A ladder of bounds on the lowest ¹A′, ³A′ and ³A″ levels of BeH₂⁴⁺ (isosceles triangle with apex angle 120°, R = 1.25 bohr)

Two electrons move in the continuum around fixed nuclei: Be and H(2) are each a distance R from H(1), at an angle of 120°, where R = 1.25. In atomic units Ĥ = h₁ + h₂ + 1/r₁₂, with h = −∇²/2 − 4/r_Be − 1/r_H(1) − 1/r_H(2). Energies omit the nuclear repulsion, 1/1.25 + 4/1.25 + 4/2.165 ≈ 5.848. The point group is Cs, with Be at (0.55, 0, 0), H(1) at (−0.63, −0.41, 0) and H(2) at (−1.57, 0.41, 0). In each of the sectors ¹A′ (totally symmetric), ³A′ and ³A″ (transforming like z), the levels are E₀ ≤ E₁ ≤ …, with each multiplet counted once. Enclose E₀.

Bounds are rounded outwards (lower ones and ρ down, upper ones up). Percentage gaps come from the printed numbers.

The simplest bound unites the centres. With the hydrogen-like g_A = −∇²/2 − 6/r_A, h = (2/3)g_Be + (1/6)g_H(1) + (1/6)g_H(2), so dropping the repulsion and filling each g's shells gives at least −36 for singlets (1s²) and −22.5 for triplets (1s 2s). The states of h below −1.37 are counted by the eigenvalues above 1 of its Birman–Schwinger kernel. Expanding that in 1518 Sturmians, with a bound on the rest, shows that eigenvalue number 15 is at most 0.971, so there are only 14: 10×a′ + 4×a″. Gaussian orbitals |i⟩ approximate those, and 11×a′ + 4×a″ more allow for correlation. Bounds on their residuals prove h ≥ Σ eᵢ|i⟩⟨i| − 1.37(1 − P), where P projects on all 29. These are the main ones used below, with their radius about the centre of charge, their mean inverse distance from each kind of centre (which shows where they sit) and their e:

orbital | √⟨r²⟩ | ⟨1/r_Be⟩ | ⟨1/r_H(1)⟩ | ⟨1/r_H(2)⟩ | e
1a′ | 0.690 | 4.00 | 0.81 | 0.47 | −9.275
2a′ | 1.10 | 0.98 | 1.52 | 0.81 | −3.993
3a′ | 1.32 | 1.02 | 0.75 | 0.54 | −3.167
1a″ | 1.31 | 1.05 | 0.72 | 0.47 | −3.123
4a′ | 1.7 | 1.06 | 0.52 | 0.36 | −2.848
5a′ | 1.8 | 0.72 | 0.75 | 1.18 | −2.452
2a″ | 2.0 | 0.59 | 0.63 | 0.57 | −1.927
3a″ | 2.2 | 0.54 | 0.51 | 0.41 | −1.707
4a″ | 2.8 | 0.51 | 0.42 | 0.32 | −1.558

¹A′ has 21·22/2 (a′⊗a′) + 8·9/2 (a″⊗a″) = 267 configurations. ³A′ has 21·20/2 (a′⊗a′) + 8·7/2 (a″⊗a″) = 238 configurations. ³A″ has 21·8 (a′⊗a″) = 168 configurations. Without repulsion a configuration has its bare energy, the sum of its e. A state with an electron outside P is only known to lie above −9.275 − 1.37 = −10.645, a ceiling on every bound from these orbitals. Bazley's projection restores part of the repulsion: by Cauchy–Schwarz, 1/r₁₂ is at least the operator that is (Q r₁₂ Q)⁻¹ on a set Q of configurations and 0 elsewhere, so that replacement lowers every level.

Alone in Q, a configuration is lifted by 1/⟨r₁₂⟩, which is less than its true ⟨1/r₁₂⟩, while the others stay at their bare energies. The lowest few are:

sector | configuration | bare | ⟨r₁₂⟩ | bare + 1/⟨r₁₂⟩ | ⟨1/r₁₂⟩
¹A′ | (1a′)² | −9.275 − 9.275 = −18.550 | 0.5481 | −16.73 | 2.50
¹A′ | 1a′ 2a′ | −9.275 − 3.993 = −13.268 | 1.345 | −12.52 | 0.988
¹A′ | 1a′ 3a′ | −9.275 − 3.167 = −12.442 | 1.245 | −11.64 | 1.06
¹A′ | 1a′ 4a′ | −9.275 − 2.848 = −12.123 | 1.368 | −11.39 | 1.02
³A′ | 1a′ 2a′ | −9.275 − 3.993 = −13.268 | 1.397 | −12.55 | 0.839
³A′ | 1a′ 3a′ | −9.275 − 3.167 = −12.442 | 1.315 | −11.68 | 0.919
³A′ | 1a′ 4a′ | −9.275 − 2.848 = −12.123 | 1.410 | −11.41 | 0.849
³A′ | 1a′ 5a′ | −9.275 − 2.452 = −11.727 | 2.044 | −11.24 | 0.623
³A″ | 1a′ 1a″ | −9.275 − 3.123 = −12.398 | 1.277 | −11.61 | 0.942
³A″ | 1a′ 2a″ | −9.275 − 1.927 = −11.202 | 2.123 | −10.73 | 0.571
³A″ | 1a′ 3a″ | −9.275 − 1.707 = −10.982 | 2.165 | −10.52 | 0.536
³A″ | 1a′ 4a″ | −9.275 − 1.558 = −10.833 | 2.591 | −10.45 | 0.487

With Q made of all configurations of the lowest orbitals (12 s in all), each sector's first two levels are bounded as follows:

orbitals | size of Q in ¹A′ | E₀ ≥ | E₁ ≥ | size of Q in ³A′ | E₀ ≥ | E₁ ≥ | size of Q in ³A″ | E₀ ≥ | E₁ ≥
1 | 1 | −16.726 | −13.268 | 0 | −13.268 | −12.442 | 0 | −12.398 | −11.202
2 | 3 | −16.703 | −12.506 | 1 | −12.553 | −12.442 | 0 | −12.398 | −11.202
3 | 6 | −16.700 | −12.505 | 3 | −12.553 | −12.123 | 0 | −12.398 | −11.202
4 | 7 | −16.698 | −12.504 | 3 | −12.553 | −12.123 | 3 | −11.614 | −11.202
6 | 16 | −16.655 | −12.473 | 10 | −12.527 | −11.675 | 5 | −11.609 | −11.202
9 | 31 | −16.650 | −12.464 | 22 | −12.519 | −11.667 | 14 | −11.601 | −10.982
14 | 65 | −16.641 | −12.462 | 51 | −12.518 | −11.649 | 40 | −11.582 | −10.712
21 | 141 | −16.600 | −12.435 | 120 | −12.501 | −11.627 | 90 | −11.559 | −10.680
29 | 267 | −16.367 | −12.394 | 238 | −12.480 | −11.602 | 168 | −11.530 | −10.672

For a normalized ψ of K symmetrized correlated Gaussians, λ = ⟨Ĥ⟩ is an upper bound and r = (Ĥ − λ)ψ is the residual. If λ < ρ ≤ E₁, then (Ĥ − E₀)(Ĥ − ρ) ≥ 0, which gives Temple's E₀ ≥ λ − ‖r‖²/(ρ − λ). Even with half its kinetic energy, h is certified to stay above −18.5. So with T the electrons' kinetic energy and any s > 0, Ĥ + c ≥ (T + s)/2 for c = 37 + s/2. Dividing the product by Ĥ + c discounts the residual's short wavelengths, and gives the weighted bound E₀ ≥ λ − μ(ρ + c)/(ρ − λ) for a certified μ ≥ 2⟨r|(T + s)⁻¹|r⟩. Both norms are rounded up far enough to cover the rounding of λ.

¹A′ has ρ = −12.394, s = 10 and c = 42:

K | λ | ‖r‖² | μ | Temple's bound | weighted bound | seconds
2 | −15.857 | 119 | 0.714 | −50.3 | −21.962 | 0.07
4 | −16.119 | 74.9 | 0.179 | −36.3 | −17.542 | 0.1
8 | −16.187 | 39.6 | 0.0282 | −26.7 | −16.408 | 0.3
16 | −16.1985 | 18.9 | 0.00455 | −21.17 | −16.2340 | 0.7
32 | −16.20036 | 7.11 | 0.000436 | −18.07 | −16.20376 | 1.8
64 | −16.200529 | 2.07 | 3.81×10⁻⁵ | −16.745 | −16.200826 | 4.3
128 | −16.2005430 | 1.26 | 3.44×10⁻⁶ | −16.532 | −16.2005698 | 13

In the last row ρ − λ = 3.8065430, so the weighted bound subtracts 3.44×10⁻⁶·29.606/3.8065430 ≤ 0.0000268.

³A′ has ρ = −11.602, s = 10 and c = 42:

K | λ | ‖r‖² | μ | Temple's bound | weighted bound | seconds
4 | −12.319 | 54.0 | 0.192 | −87.7 | −20.460 | 0.2
8 | −12.406 | 36.5 | 0.0830 | −57.9 | −15.545 | 0.4
16 | −12.452 | 22.1 | 0.0250 | −38.5 | −13.347 | 0.8
32 | −12.464 | 10.3 | 0.00453 | −24.5 | −12.624 | 1.8
64 | −12.4661 | 4.16 | 0.000555 | −17.29 | −12.4857 | 4.9
128 | −12.46631 | 1.93 | 6.84×10⁻⁵ | −14.70 | −12.46872 | 12
256 | −12.466332 | 0.944 | 1.15×10⁻⁵ | −13.56 | −12.466737 | 42

In the last row ρ − λ = 0.864332, so the weighted bound subtracts 1.15×10⁻⁵·30.398/0.864332 ≤ 0.000405.

³A″ has ρ = −10.672, s = 10 and c = 42:

K | λ | ‖r‖² | μ | Temple's bound | weighted bound | seconds
4 | −11.423 | 51.8 | 0.154 | −80.4 | −17.848 | 0.3
8 | −11.492 | 27.2 | 0.0352 | −44.7 | −12.837 | 0.5
16 | −11.510 | 13.8 | 0.00702 | −28.0 | −11.773 | 1.2
32 | −11.5145 | 6.13 | 0.00119 | −18.80 | −11.5588 | 2.6
64 | −11.51500 | 2.91 | 0.000201 | −14.97 | −11.52247 | 7.0
128 | −11.51507 | 1.97 | 5.54×10⁻⁵ | −13.86 | −11.51713 | 20
256 | −11.515091 | 1.33 | 1.79×10⁻⁵ | −13.10 | −11.515757 | 67

In the last row ρ − λ = 0.843091, so the weighted bound subtracts 1.79×10⁻⁵·31.328/0.843091 ≤ 0.000666.

Here are the lower bounds together. In brackets is each one's gap to the best upper bound, relative to the ionization energy (the ion's ground energy, from a separate trial function, less this level's upper bound: −9.269 + 16.200 = 6.931 for ¹A′, −9.269 + 12.466 = 3.197 for ³A′, −9.269 + 11.515 = 2.246 for ³A″).

method | ¹A′ | ³A′ | ³A″
united centres | −36 (286%) | −22.5 (314%) | −22.5 (489%)
bare | −18.550 (34%) | −13.268 (25%) | −12.398 (39%)
Bazley, one configuration | −16.726 (7.6%) | −12.553 (2.7%) | −11.615 (4.4%)
Bazley, 29 orbitals | −16.367 (2.4%) | −12.480 (0.43%) | −11.530 (0.66%)
Temple | −16.532 (4.8%) | −13.56 (34%) | −13.10 (71%)
weighted | −16.2005698 (0.00039%) | −12.466737 (0.013%) | −11.515757 (0.030%)
E₀ ∈ | [−16.2005698, −16.2005430] | [−12.466737, −12.466332] | [−11.515757, −11.515091]

³A′ − ¹A′ is in [3.7338060, 3.7342378], and the first row whose bound on ³A′ proves that order is "bare". ³A″ − ¹A′ is in [4.6847860, 4.6854788], and the first row whose bound on ³A″ proves that order is "bare". Adding at least 5.847 for the centres puts ¹A′ above −10.354, at least 3.243 above separated ground-state Be²⁺ + H⁺ + H⁺ (at most −(4 − 5/16)² ≤ −13.597, by a screened 1s² trial function). Adding at least 5.847 for the centres puts ³A′ above −6.620, at least 1.880 above separated ground-state Be³⁺ + H + H⁺ (−8 − 1/2 = −8.5). The lowest triplet is ³A′, as the same methods give ³A″ ≥ −11.515757. The last trial functions have these means, which are not bounds (Σ runs over the electrons, and equivalent centres are averaged):

state | kinetic energy | r₁₂ | 1/r₁₂ | Σ1/r_Be | Σ1/r_H(1) | Σ1/r_H(2)
¹A′ | 13.596 | 0.622 | 2.181 | 7.352 | 1.637 | 0.934
³A′ | 9.776 | 1.55 | 0.749 | 4.839 | 2.266 | 1.368
³A″ | 9.489 | 1.49 | 0.809 | 4.841 | 1.505 | 0.943